Density-matrix bounds for PH₂⁻ as the orbital space grows

The model geometry is C2v, with these bond lengths in Å: each P–H 1.45. Angle: H1–P–H2 91°. H(M) is the Coulomb Hamiltonian of 8 electrons in the 4 highest filled orbitals of restricted Hartree–Fock/cc-pVDZ and the first M − 4 of their MP2 natural virtual orbitals, with 5 inner orbitals (3 a₁, 1 b₁, 1 b₂) kept full. This finite model is defined by its integrals in double precision, and its lower bounds say nothing about the continuum.

Orbitals (C2v labels; main atomic weights; outer means beyond the valence shells):
1 (a₁): σ(P–H); P 3s 60%, H 1s 32%
2 (b₂): σ(P–H); H 1s 58%, P 3p 41%
3 (a₁): on P; P 3p 61%, P 3s 20%
4 (b₁): P 3pπ
5 (b₂): σ*(P–H); P 3p 58%, H 1s 38%
6 (a₁): σ*(P–H); H 1s 35%, P 3p 32%, non-valence 22%
7 (b₁), 8 (a₂): outer P d
9 (a₁): outer
10 (b₁): outer P p
11 (a₁): outer P d
12 (b₂): outer

E(M) is its lowest singlet eigenvalue, in millihartree (mEh) from the Hartree–Fock determinant Φ, at −341.8532 hartree. How tight are the lower bounds at M = 5, 6, 7, 8, 9, 11 and 12, and does a bound for one space hold in the next?

Energy bounds are rounded outwards (lower ones down, upper ones up), and the tabulated MP2, CCSD and CCSD(T) energies towards E. The gaps and percentages that follow come from the printed numbers, and are rounded up where marked ≤.

⟨H⟩ is linear in the one- and two-electron density matrices (the moments), so its minimum under conditions that every state obeys is a lower bound, here certified in interval arithmetic. The minimizing moments are called the optimum. With annihilators a, occupations n = a†a and their total N, ⟨B†B⟩ ≥ 0 for any linear combination B of monomials aa (D), a†a† (Q) or a†a (G). For aaa (T1) or a†aa (T2), the three-electron terms cancel in ⟨B†B + BB†⟩ ≥ 0. The moments are spin-invariant, and obey the sum rules ⟨X(N − 8)⟩ = ⟨XS_z⟩ = 0 for X = 1 or a†a.

The MP2 occupations of orbitals 5 to 12 are 0.024, 0.021, 0.012, 0.012, 0.010, 0.0092, 0.0090, 0.0081. Full CI gives the trial states Ψ, which are numerically exact.
M | determinants | totally symmetric singlet functions | distinct moments | E ≤
5 | C(5,4)² = 25 | 7 | 70 | −11.8049
6 | C(6,4)² = 225 | 37 | 135 | −28.0645
7 | C(7,4)² = 1,225 | 142 | 209 | −42.3750
8 | C(8,4)² = 4,900 | 468 | 319 | −58.867
9 | C(9,4)² = 15,876 | 1,380 | 498 | −72.954
11 | C(11,4)² = 108,900 | 8,356 | 1,075 | −96.508
12 | C(12,4)² = 245,025 | 17,945 | 1,464 | −110.283

Lower bounds, each with its gap over the correlation energy −E(M) and its seconds:
M | DQ | DQG | DQG+T1 | DQG+T1+T2
5 | −11.8050 (≤ 0.00085%, 0.01) | −11.8050 (≤ 0.00085%, 0.02) | −11.8050 (≤ 0.00085%, 0.03) | −11.8050 (≤ 0.00085%, 0.07)
6 | −44.90 (60%, 0.02) | −29.251 (4.2%, 0.04) | −28.760 (2.5%, 0.06) | −28.0732 (0.031%, 0.2)
7 | −154.0 (263%, 0.03) | −49.50 (17%, 0.05) | −45.22 (6.7%, 0.1) | −42.4833 (0.26%, 0.5)
8 | −264 (348%, 0.05) | −74.19 (26%, 0.08) | −64.05 (8.8%, 0.2) | −59.138 (0.46%, 1.4)
9 | −406 (457%, 0.08) | −94.8 (30%, 0.1) | −81.32 (11%, 0.4) | −73.341 (0.53%, 3.3)
11 | −614 (536%, 0.5) | −129.6 (34%, 0.7) | −113.03 (17%, 1.9) | −97.186 (0.70%, 20)
12 | −754 (584%, 0.9) | −145.3 (32%, 1.3) | −131.3 (19%, 3.7) | −111.104 (0.74%, 43)
At M = 5 there are only two holes, for which Q is exact.

At M = 6 (moments are uncertified), the DQG optimum violates T1, for example on orbitals 2 [σ(P–H)], 3 [on P], 4 [P 3pπ] and 5, 6 [σ*(P–H)]. Take B₁ = a₄↑a₃↓a₂↑, B₂ = a₄↑a₃↑a₂↓ and B₃ = a₆↓a₅↑a₄↑ (braces are anticommutators).
rounded mean of | Ψ | DQG
{B₁†, B₁} = n₂↑n₃↓n₄↑ + (1−n₂↑)(1−n₃↓)(1−n₄↑) = 1 − n₂↑ − n₃↓ − n₄↑ + n₂↑n₃↓ + n₂↑n₄↑ + n₃↓n₄↑ | 0.9782 | 0.9806
{B₂†, B₂} = n₂↓n₃↑n₄↑ + (1−n₂↓)(1−n₃↑)(1−n₄↑) | 0.9782 | 0.9804
{B₃†, B₃} = n₄↑n₅↑n₆↓ + (1−n₄↑)(1−n₅↑)(1−n₆↓) | 0.0035 | 0.0025
{B₁†, B₂} = [n₄↑ + (1−n₄↑)]a†₂↑a†₃↓a₃↑a₂↓ = a†₂↑a†₃↓a₃↑a₂↓ | −0.0030 | −0.0032
{B₁†, B₃} = [n₄↑ + (1−n₄↑)]a†₂↑a†₃↓a₆↓a₅↑ = a†₂↑a†₃↓a₆↓a₅↑ | −0.0403 | −0.0429
{B₂†, B₃} = [n₄↑ + (1−n₄↑)]a†₂↓a†₃↑a₆↓a₅↑ = a†₂↓a†₃↑a₆↓a₅↑ | 0.0369 | 0.0382
For B = B₁ − B₂ + 19B₃, the last column gives ⟨B†B + BB†⟩ = 0.9806 + 0.9804 + 361×0.0025 + 2×0.0032 − 38×0.0429 − 38×0.0382 = −0.2119, against 0.2923 in Ψ. Alone, this 3×3 block gives E ≥ −29.218, closing 2.8% of the gap.

At M = 6, the DQG optimum violates T2, for example on orbitals 2 [σ(P–H)], 3 [on P] and 5, 6 [σ*(P–H)]. Take B₁ = a†₆↓a₅↑a₃↓ and B₂ = a†₆↓a₆↑a₂↓.
rounded mean of | Ψ | DQG
{B₁†, B₁} = n₃↓n₅↑(1−n₆↓) + (1−n₃↓)(1−n₅↑)n₆↓ = n₆↓ + n₃↓n₅↑ − n₃↓n₆↓ − n₅↑n₆↓ | 0.0065 | 0.0073
{B₂†, B₂} = n₂↓n₆↑(1−n₆↓) + (1−n₂↓)(1−n₆↑)n₆↓ | 0.0032 | 0.0007
{B₁†, B₂} = [(1−n₆↓) + n₆↓]a†₃↓a†₅↑a₆↑a₂↓ = a†₃↓a†₅↑a₆↑a₂↓ | −0.0039 | −0.0036
In the last column the cross term's size exceeds the Cauchy–Schwarz limit √(0.0073×0.0007) = 0.0023. For B = B₁ + 2B₂, ⟨B†B + BB†⟩ = 0.0073 + 4×0.0007 − 4×0.0036 = −0.0043, against 0.0037 in Ψ. Alone, this 2×2 block gives E ≥ −29.165, closing 7.2% of the gap.

At M = 7, the DQG optimum violates T1, for example on orbitals 4 [P 3pπ], 6 [σ*(P–H)] and 7 [outer P d]. For B = a₇↑a₆↑a₄↑, {B†, B} = n₄↑n₆↑n₇↑ + (1−n₄↑)(1−n₆↑)(1−n₇↑) = 1 − n₄↑ − n₆↑ − n₇↑ + n₄↑n₆↑ + n₄↑n₇↑ + n₆↑n₇↑ has the rounded mean 0.000 in Ψ, but −0.002 in that optimum. Alone, this inequality gives E ≥ −49.23, closing 3.8% of the gap.

At M = 7, the DQG optimum violates T2, for example on orbitals 3 [on P], 4 [P 3pπ], 6 [σ*(P–H)] and 7 [outer P d]. Take B₁ = a†₄↓a₇↓a₄↑ and B₂ = a†₃↑a₆↑a₄↑.
rounded mean of | Ψ | DQG
{B₁†, B₁} = n₄↑(1−n₄↓)n₇↓ + (1−n₄↑)n₄↓(1−n₇↓) = n₄↓ − n₄↑n₄↓ + n₄↑n₇↓ − n₄↓n₇↓ | 0.0058 | 0.0063
{B₂†, B₂} = (1−n₃↑)n₄↑n₆↑ + n₃↑(1−n₄↑)(1−n₆↑) | 0.0066 | −0.0002
{B₁†, B₂} = −[n₄↑ + (1−n₄↑)]a†₃↑a†₇↓a₆↑a₄↓ = −a†₃↑a†₇↓a₆↑a₄↓ | −0.0038 | −0.0046
The last column's −0.0002 for B₂ is already impossible, and the cross term makes it worse. For B = B₁ + 2B₂, ⟨B†B + BB†⟩ = 0.0063 − 4×0.0002 − 4×0.0046 = −0.0129, against 0.0170 in Ψ. Alone, this 2×2 block gives E ≥ −49.33, closing 2.4% of the gap.

The best bounds enclose the fall in E at each step. The last two columns name the first trial state that lies below the smaller space's lower bound.
step | at least | at most | undercuts DQG | undercuts DQ
5 → 6 | −11.8050 − (−28.0645) = 16.2595 | −11.8049 − (−28.0732) = 16.2683 | M = 6 | M = 6
6 → 7 | −28.0732 − (−42.3750) = 14.3018 | −28.0645 − (−42.4833) = 14.4188 | M = 7 | M = 8
7 → 8 | −42.4833 − (−58.867) = 16.3837 | −42.3750 − (−59.138) = 16.763 | M = 8 | none here
8 → 9 | −59.138 − (−72.954) = 13.816 | −58.867 − (−73.341) = 14.474 | M = 11 | none here
9 → 11 | −73.341 − (−96.508) = 23.167 | −72.954 − (−97.186) = 24.232 | M = 11 | none here
11 → 12 | −97.186 − (−110.283) = 13.097 | −96.508 − (−111.104) = 14.596 | none here | none here
So a bound does not carry over: the best one for M = 5, 6, 7, 8, 9 or 11 is provably false in the next space.

Floating-point approximations, and the side of E(M) on which the bounds put them:
M | MP2 | CCSD | CCSD(T)
5 | −8.2 above | −11.8049 undecided | −11.8049 undecided
6 | −19.2 above | −28.009 above | −28.0488 above
7 | −31.8 above | −42.01 above | −42.271 above
8 | −46.1 above | −58.24 above | −58.683 above
9 | −59.5 above | −72.01 above | −72.71 above
11 | −78.9 above | −95.00 above | −96.15 above
12 | −91.2 above | −108.65 above | −109.87 above
With all 19 virtual orbitals, MP2 gives −132.2.